Casimir bounds for Fe₁₀ as a ring of 9 with one edge capped

All 10 sites are Fe³⁺ (s = 5/2). H = Σ J Sᵢ·Sⱼ over 11 bonds (model values, cm⁻¹):
J = 50 on 3–4, 8–9
J = 30 on 1–10, 2–10
J = 20 on 1–2, 1–9, 2–3, 4–5, 5–6, 6–7, 7–8
Bound E₀, the lowest of its 6.0×10⁷ energies, by splitting H into solvable pieces.

Bounds are rounded outwards (lower ones down, upper ones up). Gaps, the slack and its shares come from the printed numbers.

If H is a sum of pieces, E₀ is at least the sum of their lowest eigenvalues. S(A) sums the spins on the sites A, so S(A)² = Σ s(s+1) + 2Σ Sᵢ·Sⱼ. Two such spins of sizes a and b, coupled to c (written a ⊗ b → c), have S(A)·S(B) = [c(c+1) − a(a+1) − b(b+1)]/2. Images are under (1 2)(3 9)(4 8)(5 7).

Minimizing each bond, E₀ ≥ −7×20×(5/2)×(5/2 + 1) − 2×30×(5/2)×(5/2 + 1) − 2×50×(5/2)×(5/2 + 1) = −2625. That would need S₁·S(2,9,10) = −3×8.75 = −26.25, below its minimum −21.25.

A star is a site with some of its neighbours. A linear program shares the couplings among stars:
  10 S₁·S(2,9,10) ≥ −10×(5/2)×(15/2 + 1) = −212.5; likewise S₂·S(1,3,10)
  10 S₃·S(2,4) ≥ −10×(5/2)×(5 + 1) = −150; likewise S₉·S(1,8)
  20 S₄·S(3,5) ≥ −20×(5/2)×(5 + 1) = −300; likewise S₈·S(7,9)
  20 S₆·S(5,7) ≥ −20×(5/2)×(5 + 1) = −300
  20 S₁₀·S(1,2) ≥ −20×(5/2)×(5 + 1) = −300
  20 S₃·S₄ ≥ −20×(5/2)×(5/2 + 1) = −175; likewise S₈·S₉
Pairs in several pieces get their full J: 2×10 = 20 on 1–2, 1–9; 20 + 10 = 30 on 1–10; 2×20 + 10 = 50 on 3–4 (and pairs equivalent by symmetry). So E₀ ≥ −2×212.5 − 2×150 − 2×300 − 300 − 300 − 2×175 = −2275. No weights do better: ⟨Sᵢ·Sⱼ⟩ = −7.5 on 1–2, 1–10, 2–10, 5–6, 6–7; −6.25 on 1–9, 2–3, 4–5, 7–8; −8.75 on 3–4, 8–9 obeys all such inequalities at this energy. But it makes S(1,2,10)² = 26.25 + 2×(−3×7.5) = −18.75, below its minimum 0.75.

Adding triangles:
  10 S(1,2,10)² ≥ 10×(1/2)×(3/2) = 7.5
  20 S₃·S(2,4) ≥ −20×(5/2)×(5 + 1) = −300; likewise S₉·S(1,8)
  20 S₄·S(3,5) ≥ −20×(5/2)×(5 + 1) = −300; likewise S₈·S(7,9)
  20 S₆·S(5,7) ≥ −20×(5/2)×(5 + 1) = −300
  10 S₁₀·S(1,2) ≥ −10×(5/2)×(5 + 1) = −150
  10 S₃·S₄ ≥ −10×(5/2)×(5/2 + 1) = −87.5; likewise S₈·S₉
Pairs in several pieces get their full J: 20 + 10 = 30 on 1–10; 2×20 + 10 = 50 on 3–4 (and pairs equivalent by symmetry). Subtract the squares' s(s+1) terms, 30×8.75 = 262.5. So E₀ ≥ 7.5 − 2×300 − 2×300 − 300 − 150 − 2×87.5 − 262.5 = −2080.

S(A)², S(B)² and S(A)·S(B) commute, so mixed pieces are solvable too, bonded or not:
  20 S₃·S(2,4) ≥ −20×(5/2)×(5 + 1) = −300; likewise S₉·S(1,8)
  20 S₄·S(3,5) ≥ −20×(5/2)×(5 + 1) = −300; likewise S₈·S(7,9)
  20 S₆·S(5,7) ≥ −20×(5/2)×(5 + 1) = −300
  30 S₁₀·S(1,2) + 10 S(1,2)² is least at 5/2 ⊗ 3 → 1/2: 30×(−10) + 10×12 = −180
  10 S₃·S₄ ≥ −10×(5/2)×(5/2 + 1) = −87.5; likewise S₈·S₉
Pairs in several pieces get their full J: 2×20 + 10 = 50 on 3–4 (and pairs equivalent by symmetry). Subtract the squares' s(s+1) terms, 20×8.75 = 175. So E₀ ≥ −2×300 − 2×300 − 300 − 180 − 2×87.5 − 175 = −2030.

Any state's mean energy bounds E₀ from above. A collinear state with 3, 5, 7, 9, 10 down frustrates 1–2 and gives −2×312.5 − 2×187.5 − 6×125 + 125 = −1625. In a coupled state Sᵢ acts as gᵢS(A) (projection theorem), with g = 1 at first. Joining A to B adds the energy K times the product S(A)·S(B), where K = Σ J gᵢgⱼ over the bonds between them:
  Align S(1,8) to 5: g = 1/2.
  Align S(3,5) to 5: g = 1/2.
  S(1,8) with S₉, 5 ⊗ 5/2 → 5/2: product (8.75 − 30 − 8.75)/2 = −15, K = 20×(1/2) + 50×(1/2) = 35, energy −525; g scales by (30 − 15)/8.75 = 12/7 and −5/7.
  S(3,5) with S₄, 5 ⊗ 5/2 → 5/2: product (8.75 − 30 − 8.75)/2 = −15, K = 50×(1/2) + 20×(1/2) = 35, energy −525; g scales by (30 − 15)/8.75 = 12/7 and −5/7.
  S(1,8,9) with S₆, 5/2 ⊗ 5/2 → 5: product (30 − 8.75 − 8.75)/2 = 6.25, K = 0, energy 0; g scales by 1/2 and 1/2.
  S(1,6,8,9) with S₇, 5 ⊗ 5/2 → 5/2: product (8.75 − 30 − 8.75)/2 = −15, K = 20×(1/2) + 20×(3/7) = 130/7, energy −1950/7; g scales by (30 − 15)/8.75 = 12/7 and −5/7.
  S(1,6,7,8,9) with S₂, 5/2 ⊗ 5/2 → 5: product (30 − 8.75 − 8.75)/2 = 6.25, K = 20×(36/49) = 720/49, energy 4500/49; g scales by 1/2 and 1/2.
  S(1,2,6,7,8,9) with S₁₀, 5 ⊗ 5/2 → 5/2: product (8.75 − 30 − 8.75)/2 = −15, K = 30×(18/49) + 30×(1/2) = 1275/49, energy −19125/49; g scales by (30 − 15)/8.75 = 12/7 and −5/7.
  S(1,2,6…10) with S(3,4,5), 5/2 ⊗ 5/2 → 0: product (0 − 8.75 − 8.75)/2 = −8.75, K = 20×(6/7)×(6/7) + 20×(36/49)×(6/7) = 9360/343, energy −11700/49.
So E₀ ≤ −2×525 − 1950/7 + 4500/49 − 19125/49 − 11700/49 = −91425/49, with S = 0.

method | certified E₀ | relative gap to −1935.9
11 bonds | ≥ −2625.0 | 36%
+ 16 stars | ≥ −2275.0 | 18%
+ 1 triangle | ≥ −2080.0 | 7.4%
8 pieces as above | ≥ −2030.0 | 4.9%
best mixed pieces found (2 s) | ≥ −2018.5 | 4.3%
SDP, ⟨O†O⟩ ≥ 0 for O linear in the spins (25 moments, <0.1 s) | ≥ −2278.6 | 18%
SDP, O quadratic (560 moments, 0.4 s) | ≥ −1943.7 | 0.40%
collinear | ≤ −1625.0 | 16%
coupled | ≤ −1865.8 | 3.6%
matrix-product state (80 multiplets kept, S = 0, 1 s) | ≤ −1935.9 | 0

Uncertified ⟨Sᵢ·Sⱼ⟩, averaged over images, in the matrix-product state (coupled state in brackets): 4.92 (4.59) on 1–2, −6.88 (−6.96) on 1–9, −7.09 (−6.51) on 1–10, −7.75 (−7.50) on 3–4, −6.74 (−6.96) on 4–5, −7.24 (−6.51) on 5–6. The last split's slack, −1935.9 + 2030 = 94.1, divides among its pieces by how far their means in that state (from unrounded correlations) exceed their minima:
piece | mean | minimum | share with images
30 S₁₀·S(1,2) + 10 S(1,2)² | −151.8 | −180 | 30%
20 S₄·S(3,5) | −289.7 | −300 | 22%
10 S₃·S₄ | −77.5 | −87.5 | 21%
20 S₃·S(2,4) | −292.6 | −300 | 16%
20 S₆·S(5,7) | −289.7 | −300 | 11%